17 particles with the Gaussian core exp(−2r²) in a periodic 2D cell

17 identical classical particles lie in a periodic cell of area 17, which is a 1 : √3 rectangle. They and their images interact by v(r) = exp(−2r²). Enclose e₀, the least value of the energy per particle e.

Bounds, including those on the frustration, are rounded outwards (lower ones down, upper ones up). Gaps come from the printed bounds.

The edges are 3.133, 5.426, and the wave exp(2πik·x) with indices (n₁ n₂) has k² = q/29.445, where q = 3n₁² + n₂². Take Ewald's split v = s + w with w = v and s = 0, as this Gaussian is wide, and let a hat denote the Fourier transform. Then e = b + ½ Σ s(r) + ½ Σ m ŵ(k). The first sum is over a particle's partners and images, averaged over particles, and the second over k ≠ 0, with m = |Σ exp(2πik·x)|²/289. The constant is b = [ŵ(0) − w(0)]/2 = 0.2854. Both sums are nonnegative, so e₀ ≥ 0.2853.

A Bravais lattice fits if its reciprocal basis has integer indices with determinant ±17. The best found are:
basis | q | first three r (partners) | ½ Σ m ŵ | e, at most
(3 1) (2 −5) | 28, 37 | 0.975 (2), 1.121 (2), 1.151 (2) | 0.0199 | 0.3053
(1 5) (3 −2) | 28, 31 | 0.975 (2), 1.026 (2), 1.391 (2) | 0.0233 | 0.3087
(2 −3) (3 4) | 21, 43 | 0.845 (2), 1.208 (2), 1.329 (2) | 0.04795 | 0.3334
(1 4) (4 −1) | 19, 49 | 0.803 (2), 1.29 (2), 1.329 (2) | 0.06573 | 0.3512
None of 304 numerical descents beats the first.

Following Delsarte and Yudin, move a function g(x) = Σ g_k cos(2πk·x)/17 from the first sum to the second. Both stay nonnegative if g lies below s summed over images and g_k ≥ −ŵ(k), and the bound rises by [g₀ − g(0)]/2. Linear programs find g, and Taylor bounds on boxes prove the inequality. Gaps are relative to the 0.0199 between b and the upper bound. Unused waves have g_k = 0, so their ½ Σ m ŵ is dropped, which is listed for the best trial on the same scale. The relaxed (dual) optimum can give an unused wave an impossible m ≤ −0.002, and the first with k² < 5.5 is named.
q up to | waves | lower bound | gap | dropped | violated | seconds
9 | 16 | no gain | – | 100% | m(0 10) = −0.0080 | 0.04
19 | 36 | no gain | – | 100% | m(2 7) = −0.0061 | 0.04
31 | 60 | 0.2906 | 74% | 27% | m(3 4) = −0.11 | 0.3
64 | 120 | 0.3022 | 16% | under 0.1% | m(1 8) = −0.11 | 0.3
97 | 176 | 0.3027 | 13% | under 0.1% | m(5 5) = −0.011 | 0.4
148 | 274 | 0.3027 | 13% | under 0.1% | m(7 2) = −0.0051 | 0.6
So 0.3027 ≤ e₀ ≤ 0.3053.

Some waves of the best certificate, with m averaged over those related by symmetry (uncertified; 0 means zero within the solvers' tolerance):
indices | number | q | k | ŵ | ŵ + g_k | m, relaxed | m, trial
(0 1) | 2 | 1 | 0.184 | 1.33 | 1.16 | 0 | 0
(1 0) | 2 | 3 | 0.319 | 0.950 | 0.809 | 0 | 0
(0 2) | 2 | 4 | 0.369 | 0.803 | 0.673 | 0 | 0
(0 4) | 2 | 16 | 0.737 | 0.108 | 0.0549 | 0 | 0
(2 2) | 4 | 16 | 0.737 | 0.108 | 0.0551 | 0 | 0
(1 4) | 4 | 19 | 0.803 | 0.0650 | 0.0272 | 0 | 0
(2 3) | 4 | 21 | 0.845 | 0.0465 | 0.0130 | 0 | 0
(0 5) | 2 | 25 | 0.921 | 0.0238 | 0.00058 | 0 | 0
(3 0) | 2 | 27 | 0.958 | 0.0170 | 0 | 0.021 | 0
(1 5) | 4 | 28 | 0.975 | 0.0144 | 0 | 0.098 | 0
(2 4) | 4 | 28 | 0.975 | 0.0144 | 0 | 0.043 | 0
(3 1) | 4 | 28 | 0.975 | 0.0144 | 0 | 0.091 | 0.50
(3 2) | 4 | 31 | 1.026 | 0.00871 | 0 | 0.090 | 0
(0 6) | 2 | 36 | 1.106 | 0.00377 | 0 | 0.74 | 0
(3 3) | 4 | 36 | 1.106 | 0.00377 | 0 | 0.67 | 0
(2 5) | 4 | 37 | 1.121 | 0.00318 | 0 | 0.15 | 0.50
(1 6) | 4 | 39 | 1.151 | 0.00228 | 0 | 0.0053 | 0.50
(3 4) | 4 | 43 | 1.208 | 0.00117 | 0.00019 | 0 | 0
(2 6) | 4 | 48 | 1.277 | 0.000504 | 0.00046 | 0 | 0
(4 0) | 2 | 48 | 1.277 | 0.000504 | 0.00038 | 0 | 0
(4 7) | 4 | 97 | 1.815 | 1.37×10⁻⁷ | 0.00014 | 0 | 0.50
Over all waves, and from unrounded values, the trial's ½ Σ (ŵ + g_k) m is 8% of the gap, with 5% from (4 7), and its pairs' s − g is the rest.

The infinite triangular crystal has e = 0.30119. This cell provably frustrates it, by between 0.0015 and 0.0042 per particle.